Casimir bounds for Cr₁₀ as a supertetrahedron

All 10 sites are Cr³⁺ (s = 3/2). H = Σ J Sᵢ·Sⱼ over 24 bonds (model values, cm⁻¹):
J = 20 on 5–6, 5–7, 5–8, 5–9, 6–7, 6–8, 6–10, 7–9, 7–10, 8–9, 8–10, 9–10
J = 10 on 1–5, 1–6, 1–7, 2–5, 2–8, 2–9, 3–6, 3–8, 3–10, 4–7, 4–9, 4–10
Bound E₀, the lowest of its 1,048,576 energies, by splitting H into solvable pieces.

Bounds are rounded outwards (lower ones down, upper ones up). Gaps, the slack and its shares come from the printed numbers.

If H is a sum of pieces, E₀ is at least the sum of their lowest eigenvalues. S(A) sums the spins on the sites A, so S(A)² = Σ s(s+1) + 2Σ Sᵢ·Sⱼ. Two such spins of sizes a and b, coupled to c (written a ⊗ b → c), have S(A)·S(B) = [c(c+1) − a(a+1) − b(b+1)]/2. Images are under the 24 symmetries generated by (3 4)(6 7)(8 9), (2 3)(5 6)(9 10) and (1 2)(6 8)(7 9).

Minimizing each bond, E₀ ≥ −12×10×(3/2)×(3/2 + 1) − 12×20×(3/2)×(3/2 + 1) = −1350. That would need S₅·S(1,2,6,7,8,9) = −6×3.75 = −22.5, below its minimum −15.

A star is a site with some of its neighbours. A linear program shares the couplings among stars:
  10 S₅·S(1,2,6,7,8,9) ≥ −10×(3/2)×(9 + 1) = −150 [6 images]
Pairs in several pieces get their full J: 2×10 = 20 on 5–6 (and pairs equivalent by symmetry). So E₀ ≥ −6×150 = −900. No weights do better: ⟨Sᵢ·Sⱼ⟩ = −2.75 on 1–5, 1–6, 1–7, 2–5, 2–8, 2–9, 3–6, 3–8, 3–10, 4–7, 4–9, 4–10; −2.375 on 5–6, 5–7, 5–8, 5–9, 6–7, 6–8, 6–10, 7–9, 7–10, 8–9, 8–10, 9–10 obeys all such inequalities at this energy. But it makes S(1,5,6,7)² = 15 + 2×(−3×2.75 − 3×2.375) = −15.75, below its minimum 0.

Adding triangles and tetrahedra:
  5 S(1,5,6,7)² ≥ 0; likewise S(2,5,8,9)², S(3,6,8,10)² and S(4,7,9,10)²
  5 S(5,6,8)² ≥ 5×(1/2)×(3/2) = 3.75; likewise S(5,7,9)², S(6,7,10)² and S(8,9,10)²
Pairs in several pieces get their full J: 2×10 = 20 on 5–6 (and pairs equivalent by symmetry). Subtract the squares' s(s+1) terms, 140×3.75 = 525. So E₀ ≥ 4×3.75 − 525 = −510. Bicliques such as S(5,10)·S(6,7,8,9) gain nothing.

S(A)², S(B)² and S(A)·S(B) commute, so mixed pieces are solvable too, bonded or not:
  3.35 S₅·S(1,2,6,7,8,9) + 0.6 S(1,2,6,7,8,9)² is least at 3/2 ⊗ 4 → 5/2: 3.35×(−7.5) + 0.6×20 = −13.125 [6 images]
  2.25 S(5,6,7)·S(1,8,9,10) + 2.4 S(5,6,7)² + 0.45 S(1,8,9,10)² is least at 1/2 ⊗ 1 → 1/2: 2.25×(−1) + 2.4×0.75 + 0.45×2 = 0.45 [4 images]
  −1.2 S(1,5,6)·S(4,9,10) + 0.5 S(1,5,6)² + 0.5 S(4,9,10)² is least at 9/2 ⊗ 9/2 → 9: −1.2×20.25 + 0.5×24.75 + 0.5×24.75 = 0.45 [6 images]
  −0.9 S₁·S(8,9,10) + 0.45 S(8,9,10)² is least at 3/2 ⊗ 3/2 → 3: −0.9×2.25 + 0.45×3.75 = −0.3375 [4 images]
  −9 S₅·S₁₀ ≥ −9×(3/2)×(3/2) = −20.25; likewise S₆·S₉ and S₇·S₈
Pairs in several pieces get their full J: 1.2 − 1.2 = 0 on 1–2; 3.35 + 2.25 + 2×1.2 + 2×1 = 10 on 1–5; 2×1.2 + 0.9 − 0.9 − 2×1.2 = 0 on 1–8; 4.8 + 2×3.35 + 2×2.25 + 2×1.2 + 1 + 2×0.9 − 1.2 = 20 on 5–6; 4×2.25 + 4×1.2 − 4×1.2 − 9 = 0 on 5–10 (and pairs equivalent by symmetry). Subtract the squares' s(s+1) terms, 81×3.75 = 303.75. So E₀ ≥ −6×13.125 + 4×0.45 + 6×0.45 − 4×0.3375 − 3×20.25 − 303.75 = −440.1.

Any state's mean energy bounds E₀ from above. A collinear state with 3, 4, 5, 7, 8 down frustrates 1–6, 2–9, 3–8, 4–7, 5–7, 5–8, 6–10, 9–10 and gives −8×45 − 8×22.5 + 4×22.5 + 4×45 = −270. In a coupled state Sᵢ acts as gᵢS(A) (projection theorem), with g = 1 at first. Joining A to B adds the energy K times the product S(A)·S(B), where K = Σ J gᵢgⱼ over the bonds between them:
  Align S(1,2,3,4) to 6: g = 1/4.
  Align S(5,10) to 3: g = 1/2.
  Align S(6,9) to 3: g = 1/2.
  Align S(7,8) to 3: g = 1/2.
  S(5,10) with S(7,8), 3 ⊗ 3 → 4: product (20 − 12 − 12)/2 = −2, K = 4×20×(1/2)×(1/2) = 20, energy −40; g scales by 1/2 and 1/2.
  S(5,7,8,10) with S(6,9), 4 ⊗ 3 → 1: product (2 − 20 − 12)/2 = −15, K = 8×20×(1/4)×(1/2) = 20, energy −300; g scales by (20 − 15)/2 = 5/2 and −3/2.
  S(1,2,3,4) with S(5…10), 6 ⊗ 1 → 5: product (30 − 42 − 2)/2 = −7, K = 8×10×(1/4)×(5/8) + 4×10×(−3/4)×(1/4) = 5, energy −35.
So E₀ ≤ −40 − 300 − 35 = −375, with S = 5.

method | certified E₀ | relative gap to −385.07
24 bonds | ≥ −1350.00 | 251%
+ 358 stars | ≥ −900.00 | 134%
+ 24 triangles and tetrahedra | ≥ −510.00 | 32%
+ 66 bicliques | ≥ −510.00 | 32%
23 pieces as above | ≥ −440.10 | 14%
best mixed pieces found (0.1 s) | ≥ −439.81 | 14%
SDP, ⟨O†O⟩ ≥ 0 for O linear in the spins (5 moments, <0.1 s) | ≥ −487.51 | 27%
SDP, O quadratic (69 moments, 0.1 s) | ≥ −397.41 | 3.2%
collinear | ≤ −270.00 | 30%
coupled | ≤ −375.00 | 2.6%
matrix-product state (80 multiplets kept, S = 0, 6 s) | ≤ −385.07 | 0

Uncertified ⟨Sᵢ·Sⱼ⟩, averaged over images, in the matrix-product state (coupled state in brackets): −0.61 (−0.29) on 1–5, −1.30 (−1.42) on 5–6. The last split's slack, −385.07 + 440.1 = 55.03, divides among its pieces by how far their means in that state (from unrounded correlations) exceed their minima:
piece | mean | minimum | share with images
−1.2 S(1,5,6)·S(4,9,10) + 0.5 S(1,5,6)² + 0.5 S(4,9,10)² | 4.23 | 0.45 | 41%
−9 S₅·S₁₀ | −15.66 | −20.25 | 25%
2.25 S(5,6,7)·S(1,8,9,10) + 2.4 S(5,6,7)² + 0.45 S(1,8,9,10)² | 2.9 | 0.45 | 18%
3.35 S₅·S(1,2,6,7,8,9) + 0.6 S(1,2,6,7,8,9)² | −12.1 | −13.125 | 11%
−0.9 S₁·S(8,9,10) + 0.45 S(8,9,10)² | 0.31 | −0.3375 | 5%